The 4fσ level of an electron and the charges 5 and −2 at R = 4 bohr

An electron in ℝ³ has H = −½Δ − 5/r_A + 2/r_B in atomic units, with A and B fixed 4 apart. In ξ = (r_A+r_B)/4 and η = (r_B−r_A)/4, 4fσ has axial angular momentum m = 0, no node in ξ and 3 nodes in η. We enclose the 4fσ eigenvalue E.

Bounds are rounded outwards (lower ones down, upper ones up). Gaps and percentages come from the printed numbers, unless stated otherwise.

At R = 0 the level is the 4f state of charge 3, at −9/32. At large R, 4fσ becomes A's n = 4 parabolic state with n₁ = 0, n₂ = 3, at −25/32.

With E = −(1/8)p², 2r_Ar_B(H−E) splits into
X = −∂(ξ²−1)∂ + p²(ξ²−1) − 12ξ on ξ > 1 and Y = −∂(1−η²)∂ + p²(1−η²) − 28η on |η| < 1.
Let α be X's lowest eigenvalue, and β Y's fourth. Both grow with p, and they cancel at the p of 4fσ. So any p and λ with α ≥ λ ≥ −β prove E ≥ −(1/8)p², and the reverse inequalities prove the reverse.

For a lower bound take p = 1.34 and λ = −17.75, and put ν = 12/2p = 300/67 and x = 2.68(ξ−1). Expand in Laguerre functions, f = e^(−x/2) Σ cₖLₖ(x). X is the diagonal 5.36(k+1/2) − ν(ν−1) − 12, plus D†D with D = x d/dx + x/2 − 233/67. D†D is a sum of squares that link neighbouring k. Dropping the squares that reach k ≥ 4 can only lower X + 17.75. It leaves a diagonal tail ≥ 14.2 and this form, exact in the proof and rounded here:
−7.141c₀² − 1.781c₁² + 3.579c₂² + 8.939c₃² + (3.478c₀ + c₁)² + (2.478c₁ + 2c₂)² + (1.478c₂ + 3c₃)².
Gaussian elimination, here and below on the exact form, gives the pivots 4.95 (c₀), 2.92 (c₁), 1.34 (c₂), 3.26 (c₃). Each negative one counts an eigenvalue under λ, and with no negative pivot, α ≥ −17.75.

On series Σ (2l+1)uₗPₗ(η) of Legendre polynomials, Y − 17.75 has the form Σ [(2l+1)(l²+l−45.75)uₗ² + 28(l+1)(uₗ−uₗ₊₁)² + 1.7956(l+1)(l+2)(uₗ−uₗ₊₂)²/(2l+3)]. Dropping the squares that reach l ≥ 9 leaves a tail ≥ 44.25 and this symmetric 9×9 band matrix:
l | diagonal | to l+1 | to l+2 | pivot
0 | −16.55 | −28 | −1.197 | −16.6
1 | −45.10 | −56 | −2.155 | 2.27
2 | −54.47 | −84 | −3.078 | −1339
3 | −34.11 | −112 | −3.990 | −22.5
4 | 28.23 | −140 | −4.897 | 583
5 | 144.5 | −168 | −5.801 | 120
6 | 326.9 | −196 | −6.704 | 89.7
7 | 579.6 | −224 | – | 115
8 | 677.0 | – | – | 178
With 3 negative pivots, β ≥ 17.75 and E ≥ −(1/8)(1.34)² ≥ −0.2245.

For an upper bound keep every square, but set the coefficients with k ≥ 4 or l ≥ 9 to zero, which can only raise α and β. At p = 1.33, λ = −17.9 and ν = 600/133, X + 17.9 gives
−7.280c₀² − 1.960c₁² + 3.360c₂² + 8.680c₃² + (3.511c₀ + c₁)² + (2.511c₁ + 2c₂)² + (1.511c₂ + 3c₃)² + (0.5113c₃)²,
which is about −0.44 at (c₀, c₁, c₂, c₃) = (−4, 6, −4, 1), so α < −17.9. Y − 17.9 gives Σ [(2l+1)(l²+l−45.9)uₗ² + 28(l+1)(uₗ−uₗ₊₁)² + 1.7689(l+1)(l+2)(uₗ−uₗ₊₂)²/(2l+3)]:
l | diagonal | to l+1 | to l+2 | pivot
0 | −16.72 | −28 | −1.179 | −16.7
1 | −45.58 | −56 | −2.123 | 1.31
2 | −55.29 | −84 | −3.032 | −2282
3 | −35.25 | −112 | −3.931 | −25.8
4 | 26.76 | −140 | −4.824 | 511
5 | 142.7 | −168 | −5.715 | 114
6 | 324.7 | −196 | −6.604 | 73.1
7 | 584.7 | −224 | – | 12.6
8 | 934.7 | – | – | −3737
With 4 negative pivots, β < 17.9 and E < −0.2211.

Keeping N Laguerre and L Legendre terms, and tuning p, gives these bounds on E. The spreads are the distances between the two bounds on α, and on β, at the true p.
N | L | α spread | β spread | lower | upper | gap/(−E) | time
0 | 0 | – | – | −24.1 | none | – | 5 ms
2 | 5 | 4 | 19 | −0.774 | −0.112 | 297% | 7 ms
3 | 7 | 0.4 | 3 | −0.254 | −0.211 | 19% | 8 ms
4 | 9 | 0.003 | 0.05 | −0.22313 | −0.22244 | 0.31% | 9 ms
4 | 11 | 0.003 | 9×10⁻⁵ | −0.222561 | −0.222521 | 0.018% | 9 ms
5 | 11 | 1×10⁻⁵ | 9×10⁻⁵ | −0.2225423 | −0.2225408 | 0.00067% | 7 ms
6 | 13 | 3×10⁻⁷ | 4×10⁻⁸ | −0.2225410510 | −0.2225410458 | 2.3×10⁻⁶% | 8 ms
The first row, with no squares, solves 2p + 6/p − 36/p² = 28. With long cuts but one whole group of squares omitted, the bound is −4.04 without 28(1−η) (1715% too low), −0.337 without D†D (51% too low) and −0.242 without p²(1−η²) (8.7% too low).

Uncertified, the eigenfunctions of X and Y for 4fσ have ⟨ξ⟩ = 2.943, ⟨ξ²⟩ = 9.712, ⟨η⟩ = 0.006 and ⟨η²⟩ = 0.324. So ⟨1/r_A⟩ = (1/2)(2.943 + 0.006)/(9.712 − 0.324) = 0.157, ⟨1/r_B⟩ = (1/2)(2.943 − 0.006)/(9.712 − 0.324) = 0.156. Their unrounded values give ⟨−½Δ⟩ = 0.250 and, by the virial theorem, dE/dR = −0.0069.

Changing the number of η nodes from 3, cuts that reach a gap of 0.01% before rounding give:
level | ξ, η nodes | p | N | L | E
1sσ | 0, 0 | 9.8 | 2 | 13 | [−12.001, −12.000]
2pσ | 0, 1 | 4.5 | 2 | 11 | [−2.5466, −2.5464]
3dσ | 0, 2 | 2.3 | 3 | 11 | [−0.66516, −0.66514]
4fσ | 0, 3 | 1.3 | 5 | 11 | [−0.22255, −0.22254]
5gσ | 0, 4 | 1.1 | 5 | 11 | [−0.14835, −0.14833]